Li₆He¹⁹⁺ as a centred hexagon: a lower bound from the local energy, built term by term

An electron moves around these fixed nuclei, with positions (x, y, z) in bohr:
  1: charge 2 at (0, 0, 0)
  2: charge 3 at (1, 0, 0)
  3: charge 3 at (0.5, 0.87, 0)
  4: charge 3 at (−0.5, 0.87, 0)
  5: charge 3 at (−1, 0, 0)
  6: charge 3 at (−0.5, −0.87, 0)
  7: charge 3 at (0.5, −0.87, 0)
E is the ground-state energy. In atomic units, without the constant repulsion between the nuclei, H = −∇²/2 + V, where V is the sum over the nuclei of −(charge)/(distance from the nucleus). Write Δ for ∇².
A variational calculation with many Gaussians gives E ≈ −20.318 (computed). The task is to prove a lower bound without a basis set.

Terms that are alike share a coefficient, and are written as sums:
  Σ is over all the nuclei
  Σ_A is over nucleus 1
  Σ_B is over nuclei 2, 3, 4, 5, 6 and 7
  Σ_K is over the pairs (1, 2), (1, 3), (1, 4), (1, 5), (1, 6) and (1, 7), 1.0 apart
  Σ_L is over the pairs (2, 3), (2, 7), (3, 4), (4, 5), (5, 6) and (6, 7), 1.0 apart
Inside a sum, a is the electron's distance from the first nucleus and b from the second. So |∇a| = 1 and Δa = 2/a, and c = ∇a·∇b is the cosine of the angle between the directions to the two nuclei. Also r² = x² + y² + z².

The local energy of φ = exp(−S) is
  W = Hφ/φ = V + ΔS/2 − |∇S|²/2.
For any state ψ, integration by parts gives ⟨ψ|H − W|ψ⟩ = ∫|∇ψ − ψ∇φ/φ|²/2 ≥ 0, so E ≥ inf W (Barta's inequality). Here S must be finite inside the region. It may have cusps, but no kink across a surface, which would add a delta function to W. W is concave in the coefficients of S, so optimizing them is a convex problem with one constraint for each configuration, and only a few constraints are active. Adding a multiple of f to S changes W at the rate Δf/2 − ∇S·∇f. It can raise the best bound by at most its coefficient times the sum of these rates, weighted by the active constraints' Lagrange multipliers. Limits are for ε → 0⁺. Where W diverges, the constraint is that its leading coefficient is not negative, and the rates are those of that coefficient. The rates use the printed coefficients. Multipliers and optimized values are only computed. The multipliers add up to 1, apart from those where W diverges, and negligible ones are left out. “Proved” means that W ≥ the bound was verified for all configurations by interval arithmetic on boxes, with 1/r as a coordinate far away, and with each pole bounded through its coefficient. Proved bounds are rounded down, and the gaps and their percentages come from the bounds and E as printed.

Start with S = α Σ_A(a) + β Σ_B(a), a product of orbitals on all the nuclei. W's poles at the nuclei must not be negative, so α ≥ 2 and β ≥ 3. But far away all the ∇a are parallel, so |∇S|² tends to at least 400, and the best bound is only −200. S needs each cusp only near its own nucleus.

Each new term comes from a scan of simple ones, with additive constants sized from the variational calculation. Every candidate in turn is added, with all the coefficients roughly optimized, and one is picked by how close its bound comes to the computed E, with a penalty for a long formula. The other candidates shown are sampled afterwards, favouring those that gain, but leaving out any that beat it or nearly tie. Pairs of the candidates shown are tried too, though some may be skipped. A pair is kept only if it looks clearly better than those tried that include the term picked and have no tiny coefficient. The search also tries dropping a term that it added earlier. These tries are reported only when they are adopted.

Round 1. About 140 candidates are tried for a term γf, including these:
  f = Σ_K(1/(a + b)), Δf = Σ_K(−2/(a(a + b)²) − 2/(b(a + b)²) + 4(1 + c)/(a + b)³).
  f = ln(2 Σ_A(exp(−2.5a)) + Σ_B(exp(−2.5a))).
  f = z²/(0.1 + r²)², Δf = 2/(0.1 + r²)² − 28z²/(0.1 + r²)³ + 24r²z²/(0.1 + r²)⁴.
  f = Σ_A(a²/(2 + a)), Δf = Σ_A(6/(2 + a) − 6a/(2 + a)² + 2a²/(2 + a)³).
  f = Σ_B(ln(1 + a²)), Δf = Σ_B(6/(1 + a²) − 4a²/(1 + a²)²).
With all the coefficients optimized again:
  f | best γ | bound
  Σ_K(1/(a + b)) | −1.8 | −31.4
  ln(2 Σ_A(exp(−2.5a)) + Σ_B(exp(−2.5a))) | −1.5 | −20.8
  z²/(0.1 + r²)² | no gain (meaning under about 1% of what is left to gain)
  Σ_A(a²/(2 + a)) | −23 | −25.8
  Σ_B(ln(1 + a²)) | no gain
Keep ln(2 Σ_A(exp(−2.5a)) + Σ_B(exp(−2.5a))), so that S = α Σ_A(a) + β Σ_B(a) + γ ln(2 Σ_A(exp(−2.5a)) + Σ_B(exp(−2.5a))).
With γ = −1.5, β = 0.4 and α = −0.96, E ≥ −20.82 is proved, which leaves a gap of 0.50 to the computed E.
At the optimum, the active constraints are:
  (1) (0.5, 0, 0), 0.50 from nuclei 1 and 2: multiplier 0.76
  (2) (1.22, 0, 0), 0.22 from nucleus 2: multiplier 0.24

Round 2. About 120 candidates are tried for a term δf, including these:
  f = Σ_K(1/(a² + b²)), Δf = Σ_K(−12/(a² + b²)² + 8a²/(a² + b²)³ + 8b²/(a² + b²)³ + 16abc/(a² + b²)³).
  f = Σ_B(ln(1 + a²)).
  f = √(0.3 + r²), Δf = 3/√(0.3 + r²) − r²/((0.3 + r²)√(0.3 + r²)).
  f = ln(30 Σ_A(exp(−3a)) + Σ_B(exp(−3a))).
One more from the sample is left out, because its weighted sum of rates is unreliable.
With all the coefficients optimized again:
  f | rates at (1), (2) | weighted sum | best δ | bound
  Σ_K(1/(a² + b²)) | −25, 13 | −16 | −0.012 | −20.71
  Σ_B(ln(1 + a²)) | 5.00, −12.7 | 0.75 | 0.24 | −20.68
  √(0.3 + r²) | 1.18, −3.39 | 0.083 | 0.65 | −20.79
  ln(30 Σ_A(exp(−3a)) + Σ_B(exp(−3a))) | −3.0, 7.0 | −0.6 | −0.38 | −20.64
Keep ln(30 Σ_A(exp(−3a)) + Σ_B(exp(−3a))), so that S = α Σ_A(a) + β Σ_B(a) + γ ln(2 Σ_A(exp(−2.5a)) + Σ_B(exp(−2.5a))) + δ ln(30 Σ_A(exp(−3a)) + Σ_B(exp(−3a))).
With δ = −0.4, γ = −1.3, β = 0.43 and α = −1.77, E ≥ −20.65 is proved, which leaves a gap of 0.33.
At the optimum, the active constraints are:
  (1) (0.57, 0, 0), 0.43 from nucleus 2: multiplier 0.66
  (2) (1.12, 0, 0.24), 0.27 from nucleus 2: multiplier 0.34
  (3) (ε, 0, 0), on nucleus 1: εW → α − 2.01γ − 2.97δ − 2 (to three digits), multiplier 0.19

Round 3. About 100 candidates are tried for a term ηf, including these:
  f = ln(Σ(1/(0.3 + a))), for which, with m for the sum, ∇m = Σ((−1/(0.3 + a)²)∇a), Δm = Σ(2/(0.3 + a)³ − 2/(a(0.3 + a)²)) and Δf = Δm/m − |∇m|²/m².
  f = Σ_K(1/(a² + b²)).
  f = ln(0.2 Σ_A(exp(−3a)) + Σ_B(exp(−3a))).
  f = ln(Σ(1/(3 + a))), for which, with m for the sum, ∇m = Σ((−1/(3 + a)²)∇a), Δm = Σ(2/(3 + a)³ − 2/(a(3 + a)²)) and Δf = Δm/m − |∇m|²/m².
With all the coefficients optimized again:
  f | rates at (1), (2), (3) | weighted sum | best η | bound
  ln(Σ(1/(0.3 + a))) | −0.48, 1.9, −1.4 | 0.063 | 0.19 | −20.63
  Σ_K(1/(a² + b²)) | −22, 11, 0 | −11 | −0.0086 | −20.59
  ln(0.2 Σ_A(exp(−3a)) + Σ_B(exp(−3a))) | −2.4, 2.2, −1.2 | −1.1 | −0.19 | −20.52
  ln(Σ(1/(3 + a))) | −0.22, 0.43, −0.061 | −0.011 | −6.4 | −20.61
Keep ln(0.2 Σ_A(exp(−3a)) + Σ_B(exp(−3a))), so that S = α Σ_A(a) + β Σ_B(a) + γ ln(2 Σ_A(exp(−2.5a)) + Σ_B(exp(−2.5a))) + δ ln(30 Σ_A(exp(−3a)) + Σ_B(exp(−3a))) + η ln(0.2 Σ_A(exp(−3a)) + Σ_B(exp(−3a))).
With η = −0.19, δ = −0.5, γ = −0.96, β = 0.38 and α = −1.64, E ≥ −20.54 is proved, which leaves a gap of 0.22.
At the optimum, the active constraints are:
  (1) (0.4, 0.3, 0), 0.50 from nucleus 1: multiplier 0.41
  (2) (1.03, 0, 0.25), 0.25 from nucleus 2: multiplier 0.38
  (3) (0, 0, 0.32), 0.32 from nucleus 1: multiplier 0.21
  (4) (ε, 0, 0), on nucleus 1: εW → α − 2.01γ − 2.97δ − 1.21η − 2 (to three digits), multiplier 0.16

Round 4. About 90 candidates are tried for a term ζf, including these:
  f = Σ_L(ab/(a + b)), Δf = Σ_L(2a/(b(a + b)) + 2b/(a(a + b)) + 2c/(a + b) − 2a(2 + c)/(a + b)² − 2b(2 + c)/(a + b)² + 4ab(1 + c)/(a + b)³).
  f = Σ_B(1/(0.1 + a²)), Δf = Σ_B(8a²/(0.1 + a²)³ − 6/(0.1 + a²)²).
  f = ln(1 + r²), Δf = 6/(1 + r²) − 4r²/(1 + r²)².
  f = Σ_L(ln(0.3 + ab)), Δf = Σ_L(2a/(b(0.3 + ab)) + 2b/(a(0.3 + ab)) + 2c/(0.3 + ab) − a²/(0.3 + ab)² − b²/(0.3 + ab)² − 2abc/(0.3 + ab)²).
  f = Σ_K(ln(a² + b²)), Δf = Σ_K(12/(a² + b²) − 4a²/(a² + b²)² − 4b²/(a² + b²)² − 8abc/(a² + b²)²).
With all the coefficients optimized again:
  f | rates at (1), (2), (3), (4) | weighted sum | best ζ | bound
  Σ_L(ab/(a + b)) | 2.0, −3.0, −0.22, 0 | −0.37 | −0.27 | −20.463
  Σ_B(1/(0.1 + a²)) | −2.2, 17, 9.7, 0 | 7.6 | 0.0068 | −20.494
  ln(1 + r²) | 1.2, −1.7, 1.0, 0 | 0.056 | 0.15 | −20.519
  Σ_L(ln(0.3 + ab)) | 6.0, −8.8, −1.6, 0 | −1.2 | −0.10 | −20.446
  Σ_K(ln(a² + b²)) | 16, −16, 1.3, 0 | 0.75 | 0.0055 | −20.522
Keep Σ_L(ln(0.3 + ab)), so that S = α Σ_A(a) + β Σ_B(a) + γ ln(2 Σ_A(exp(−2.5a)) + Σ_B(exp(−2.5a))) + δ ln(30 Σ_A(exp(−3a)) + Σ_B(exp(−3a))) + η ln(0.2 Σ_A(exp(−3a)) + Σ_B(exp(−3a))) + ζ Σ_L(ln(0.3 + ab)).
With ζ = −0.1, η = −0.28, δ = −0.73, γ = −0.85, β = 0.526 and α = −2.213, E ≥ −20.449 is proved, which leaves a gap of 0.13.

So far, S = −2.213 Σ_A(a) + 0.526 Σ_B(a) − 0.85 ln(2 Σ_A(exp(−2.5a)) + Σ_B(exp(−2.5a))) − 0.73 ln(30 Σ_A(exp(−3a)) + Σ_B(exp(−3a))) − 0.28 ln(0.2 Σ_A(exp(−3a)) + Σ_B(exp(−3a))) − 0.1 Σ_L(ln(0.3 + ab))
gives E ≥ −20.449. The gap is 0.64% of the binding energy, −E.

The search went further. Those steps are left out, as each gained little or was not proved, but they did lead to a better bound. The best one proved is E ≥ −20.437, which leaves a gap of 0.12, and comes from
  S = −2.1808 Σ_A(a) + 0.5363 Σ_B(a) − 0.884 ln(2 Σ_A(exp(−2.5a)) + Σ_B(exp(−2.5a))) − 0.7 ln(30 Σ_A(exp(−3a)) + Σ_B(exp(−3a))) − 0.27 ln(0.2 Σ_A(exp(−3a)) + Σ_B(exp(−3a))) − 0.103 Σ_L(ln(0.3 + ab)) + 0.01 ln(Σ(1/(0.1 + a²))).